Order of two Bloch levels at k = (0, 0, 1) in a body-centred tetragonal lattice with space group I4/mmm

A particle in the infinite continuum has H = −∇² + V, with

V = 0.4 C₁ + 0.8 C₂
C₁ = cos x cos z + cos y cos z
C₂ = cos x cos y

The coordinates are the phases bᵢ·r of the conventional cell's reciprocal basis, so ∇² = ∂x² + ∂y² + 0.75∂z², with energies in units of ħ²b₁²/2m. Reciprocal vectors G = (h, j, l) have integer entries with h + j + l even, and |G|² = h² + j² + 0.75l².

At Bloch vector k = (0, 0, 1), sector A is even under (x, y, z) → (−x, y, z) and (−y, −x, z), and odd under (x, y, −z). Sector B is even under (−x, y, z), (y, −x, −z) and (x, y, −z). Bound their lowest levels, E_A and E_B, and Δ = E_B − E_A.

Bounds are rounded outwards (lower ones down, upper ones up). Percentages and bounds on Δ come from the printed numbers.

Term by term V ≥ −(0.4×2 + 0.8×1) = −1.6, and subdividing the cell proves V ≥ v = −0.801.

Sector A has symmetrized waves of kinetic energy 0.75, 2.75, 4, …, of which six are needed.

function | kinetic energy t | mean square
f₁ = sin z | 0.75 | 1/2
f₂ = cos x cos y sin z | 2.75 | 1/8
f₃ = cos x sin 2z + cos y sin 2z | 4 | 1/2
f₄ = cos 2x sin z + cos 2y sin z | 4.75 | 1/2
f₅ = cos 2x cos y sin 2z + cos x cos 2y sin 2z | 8 | 1/4
f₆ = cos 2x cos 2y sin z | 8.75 | 1/8

C₁f₁ = (1/2) f₃
C₂f₁ = f₂
Vf₁ = 0.8 f₂ + 0.2 f₃
C₁f₂ = (1/4) f₃ + (1/4) f₅
C₂f₂ = (1/4) f₁ + (1/4) f₄ + (1/4) f₆
Vf₂ = 0.2 f₁ + 0.1 f₃ + 0.2 f₄ + 0.1 f₅ + 0.2 f₆

So f₁ has energy θ = 0.75, and squared couplings (after normalization) w₂ = 0.8²/4 = 0.16 and w₃ = 0.2² = 0.04. Orthogonal to f₁ and f₂, H ≥ t + v ≥ 4 − 0.801 = 3.199. So E = 0.66 is a lower bound if the Schur complement of H − E on f₁ and f₂ is nonnegative. Each other function lowers that by at most the product of its couplings over t + v − E, which leaves 1/2 × [[a, b], [b, c]], with
a = 0.09 − 0.04/2.539 ≥ 0.0742
c = 0.5225 − 0.01/2.539 − 0.04/3.289 − 0.005/6.539 − 0.01/7.289 ≥ 0.5042
|b| = |0.2 − 0.02/2.539| ≤ 0.1922
As a > 0 and ac ≥ b², E_A ≥ 0.66. From above, f₁ + u f₂ has energy (0.75 + 0.4 u + 0.6875 u²)/(1 + 0.25 u²), and u = −0.39 gives E_A ≤ 0.673.

Sector B starts at t = 0.75, 1, 2.75, …, of which six are needed.

function | t | mean square
g₁ = cos z | 0.75 | 1/2
g₂ = cos x + cos y | 1 | 1
g₃ = cos x cos y cos z | 2.75 | 1/8
g₄ = cos x cos 2z + cos y cos 2z | 4 | 1/2
g₅ = cos 2x cos z + cos 2y cos z | 4.75 | 1/2
g₆ = cos 2x cos y + cos x cos 2y | 5 | 1/2

C₁g₁ = (1/2) g₂ + (1/2) g₄
C₂g₁ = g₃
Vg₁ = 0.2 g₂ + 0.8 g₃ + 0.2 g₄
C₁g₂ = g₁ + 2 g₃ + (1/2) g₅
C₂g₂ = (1/2) g₂ + (1/2) g₆
Vg₂ = 0.4 g₁ + 0.4 g₂ + 0.8 g₃ + 0.2 g₅ + 0.4 g₆

Here θ = 0.75, and w₂ = 0.2²×2 = 0.08, w₃ = 0.8²/4 = 0.16 and w₄ = 0.2² = 0.04. Keeping g₁ and g₂, with E = 0.565 below 2.75 − 0.801:
a = 0.185 − 0.16/1.384 − 0.04/2.634 ≥ 0.0542
c = 1.67 − 0.16/1.384 − 0.04/3.384 − 0.16/3.634 ≥ 1.4985
|b| = |0.4 − 0.16/1.384| ≤ 0.2844
As a > 0 and ac ≥ b², E_B ≥ 0.565. From above, g₁ + u g₂ has energy (0.75 + 0.8 u + 2.8 u²)/(1 + 2 u²), and u = −0.26 gives E_B ≤ 0.645.

So far −0.108 ≤ Δ ≤ −0.015, which already puts B lower. Now let P project on a sector's n functions of least kinetic energy, listed above or not. Ritz's upper bound ignores the rest. Schur's lower bound keeps the couplings to them, but lowers V to −0.801 among them. Aronszajn's lowers W = V + 0.801 ≥ 0 to WP(PWP)⁻¹PW, and also bounds the second level, which Temple's inequality needs.

sector | n | Ritz (upper) | Schur | Aronszajn | Temple | (upper − best lower)/splitting | time
A | 1 | 0.75 | 0.61 | 0.63 | 0.61 | 170% | 7 ms
A | 3 | 0.6662 | 0.6638 | 0.6640 | 0.6617 | 3.1% | 4 ms
A | 8 | 0.6643090 | 0.6643007 | 0.6643010 | 0.6642706 | 0.011% | 7 ms
A | 19 | 0.66430144 | 0.66430142 | 0.66430142 | 0.66430140 | 2.8×10⁻⁵% | 5 ms
B | 1 | 0.75 | 0.06 | 0.16 | no bound | 834% | 5 ms
B | 3 | 0.606 | 0.589 | 0.589 | 0.542 | 24% | 5 ms
B | 7 | 0.59375 | 0.59350 | 0.59351 | 0.59163 | 0.34% | 5 ms
B | 16 | 0.59353576 | 0.59353557 | 0.59353558 | 0.59353234 | 0.00025% | 6 ms

Hence −0.07076586 ≤ Δ ≤ −0.07076566, and B is lower. Among all the levels at this k (uncertified), E_A is band 3 and E_B is band 2.

First-order perturbation theory gives Δ = 0, missing the splitting. Second order gives 0.75 − 0.16/2 − 0.04/3.25 ≈ 0.6577 for A, which is provably too low, by about 9.3% of |Δ|. For B it gives 0.75 − 0.08/0.25 − 0.16/2 − 0.04/3.25 ≈ 0.3377, which is provably too low, by about 362% of |Δ|.

Against E_A ≈ 0.664301430 (from a more precise calculation), at n = 8 the Ritz value, 0.664308918, is 0.000007488 too high and the Schur bound, 0.664300747, is 0.000000683 too low. The omitted part of the state has mean kinetic energy 11 and mean potential 0.06 (uncertified), where the bound assumes −0.801. Giving every omitted function the least of their kinetic energies, 10.75, makes the Schur bound 0.664300431, which multiplies its error by 1.5. Using the floor −1.6 instead makes the Schur bound 0.664299999, which multiplies its error by 2.1.